Ground-state bootstrap of coupled anharmonic modes

On the whole of ℝ², with ħ = 1, H = ½(p_x² + p_y²) + V and
  V = x⁴ + y² + 0.25y⁴ + x²y − 0.1xy.
Bound the ground energy E₀ on both sides.

Bounds, including derived ones, are rounded outwards (lower ones down, upper ones up). Widths and growth factors come from the printed numbers, and keep two significant digits.

The partial derivatives of V are
  V_x = 4x³ + 2xy − 0.1y
  V_y = y³ + x² − 0.1x + 2y
Stationarity, ⟨[H, O]⟩ = 0, gives
  O = xp_x: ⟨p_x²⟩ = 4⟨x⁴⟩ + 2⟨x²y⟩ − 0.1⟨xy⟩
  O = yp_y: ⟨p_y²⟩ = ⟨y⁴⟩ + ⟨x²y⟩ − 0.1⟨xy⟩ + 2⟨y²⟩
  O = p_x: 4⟨x³⟩ + 2⟨xy⟩ − 0.1⟨y⟩ = 0
  O = p_y: ⟨y³⟩ + ⟨x²⟩ − 0.1⟨x⟩ + 2⟨y⟩ = 0
So E₀ = ⟨ε⟩, with ε = 3x⁴ + 0.75y⁴ + 2.5x²y − 0.2xy + 2y².

Every state has ⟨O†O⟩ ≥ 0, and the ground state also has ⟨O†[H, O]⟩ ≥ 0, as O cannot lower its energy. For O = ∂_x + W, with a polynomial W, these are ⟨P⟩ ≥ 0 and ⟨N⟩ ≥ 0, where
  P = xV_x + W² − W_x, N = ½V_xx − 2WV_x + 0.5|∇W|², and likewise in the other variables.

From below:
  O = ∂_x + 1.2x: P₁ = 4x⁴ + 2x²y + 1.44x² − 0.1xy − 1.2
  O = ∂_y + 1.5y + 0.6x² − 0.1y²: P₂ = 0.36x⁴ − 0.12x²y² + 1.01y⁴ + 2.8x²y − 0.3y³ − 0.1xy + 4.25y² + 0.2y − 1.5
  ε − 0.5P₁ − 0.5P₂ = 0.82x⁴ + 0.06x²y² + 0.245y⁴ + 0.1x²y + 0.15y³ − 0.72x² − 0.1xy − 0.125y² − 0.1y + 1.35
This equals 1.13 + vᵀGv, where the positive pivots of G's Gaussian elimination show that it is a sum of squares:
  v = (y², xy, x², y, 1), G = [0.245, 0, −0.03, 0.075, −0.078; 0, 0.12, 0, 0, −0.05; −0.03, 0, 0.82, 0.05, −0.36; 0.075, 0, 0.05, 0.031, −0.05; −0.078, −0.05, −0.36, −0.05, 0.22], pivots ≈ 0.25, 0.12, 0.82, 0.0038, 0.0069
Hence E₀ ≥ 1.13.

From above:
  O = ∂_x + 2.8x: N₃ = −22.4x⁴ − 11.2x²y + 6x² + 0.56xy + y + 3.92
  O = ∂_y + 1.9y: N₄ = −3.8y⁴ − 3.8x²y + 0.38xy − 6.1y² + 2.805
  −ε − 0.18N₃ − 0.29N₄ − 0.06V_y = 1.032x⁴ + 0.352y⁴ + 0.618x²y − 0.06y³ − 1.14x² − 0.011xy − 0.231y² + 0.006x − 0.3y − 1.51905
This equals −1.95 + vᵀGv:
  v = (y², x², y, x, 1), G = [0.352, 0, −0.03, 0, −0.17; 0, 1.032, 0.309, 0, −0.58; −0.03, 0.309, 0.109, −0.0055, −0.15; 0, 0, −0.0055, 0.02, 0.003; −0.17, −0.58, −0.15, 0.003, 0.43095], pivots ≈ 0.35, 1.0, 0.014, 0.018, 0.014
Hence E₀ ≤ 1.95.

Give weight 1 to x and y and weight 2 to each momentum. Both conditions, for all O up to a total weight, and stationarity, for products of two such O, form a semidefinite program in the moments. Its least and greatest ⟨H⟩ bound E₀, and its duals are checked exactly. The width between the bounds is relative to the zero-point energy, E₀ − min V ≈ 1.43.

constraints | free moments | lower | upper | width | seconds
⟨V⟩ with position moments only | 14 | −0.0001 | none | — | 0.02
weight 2, without ⟨O†[H, O]⟩ ≥ 0 | 11 | 1.17 | none | — | 0.03
weight 2 (8 operators) | 17 | 1.17 | 1.86 | 0.48 | 0.04
weight 3 (16 operators) | 35 | 1.4250 | 1.453 | 0.020 | 0.1
weight 4 (30 operators) | 52 | 1.427613 | 1.42797 | 2.5×10⁻⁴ | 0.5
weight 5 (50 operators) | 85 | 1.42762531 | 1.42762604 | 5.1×10⁻⁷ | 3
weight 6 (80 operators) | 115 | 1.42762534 | 1.42762535 | 7.0×10⁻⁹ | 11

Trial states give E₀ ≤ 1.4357 (Hartree product) and E₀ ≤ 1.42762535 (44 oscillator states a variable). The bootstrap's upper bound passes the first at weight 4.

With constraints left out at weight 4, each bound's distance from the opposite end of the best interval, [1.42762534, 1.42762535], grows by the factor in brackets:

restriction | lower | upper
momenta appear in no product | 1.4197 (×640) | 1.80 (×1100)
no product of two momenta | 1.42750 (×10) | 1.42811 (×1.4)
⟨O†O⟩ only without momenta | 1.31 (×9500) | 1.4521 (×71)
no O of weight 4 acts on x | 1.4256 (×160) | 1.446 (×53)
no O of weight 4 acts on y | 1.42743 (×16) | 1.4306 (×8.6)

The same constraints bound other means. The further columns are uncertified.

mean of | certified at weight 4 | a loose optimum at weight 2, without ⟨O†[H, O]⟩ ≥ 0 | Hartree product state
x | [−0.00690, −0.00638] | −0.0078 | −0.0036
y | [−0.10481, −0.10461] | −0.14 | −0.10
x² | [0.29869, 0.29922] | 0.42 | 0.29
y² | [0.30944, 0.30950] | 0.34 | 0.31
xy | [0.006573, 0.006624] | 0.013 | 0.00037
x⁴ | [0.24078, 0.24092] | 0.18 | 0.23
p_x² | [0.86791, 0.86841] | 0.59 | 0.87

The covariance of x and y is in [0.00584, 0.00596], so they are correlated. The variance of y is at least 0.298, so the dipole sum rule makes its polarizability at least 4 × 0.298² ≥ 0.355. The harmonic approximation min V + ½Σω, with min V ≈ −0.000011 and ω ≈ 0.14, 1.43, gives 0.784989, which is provably too low.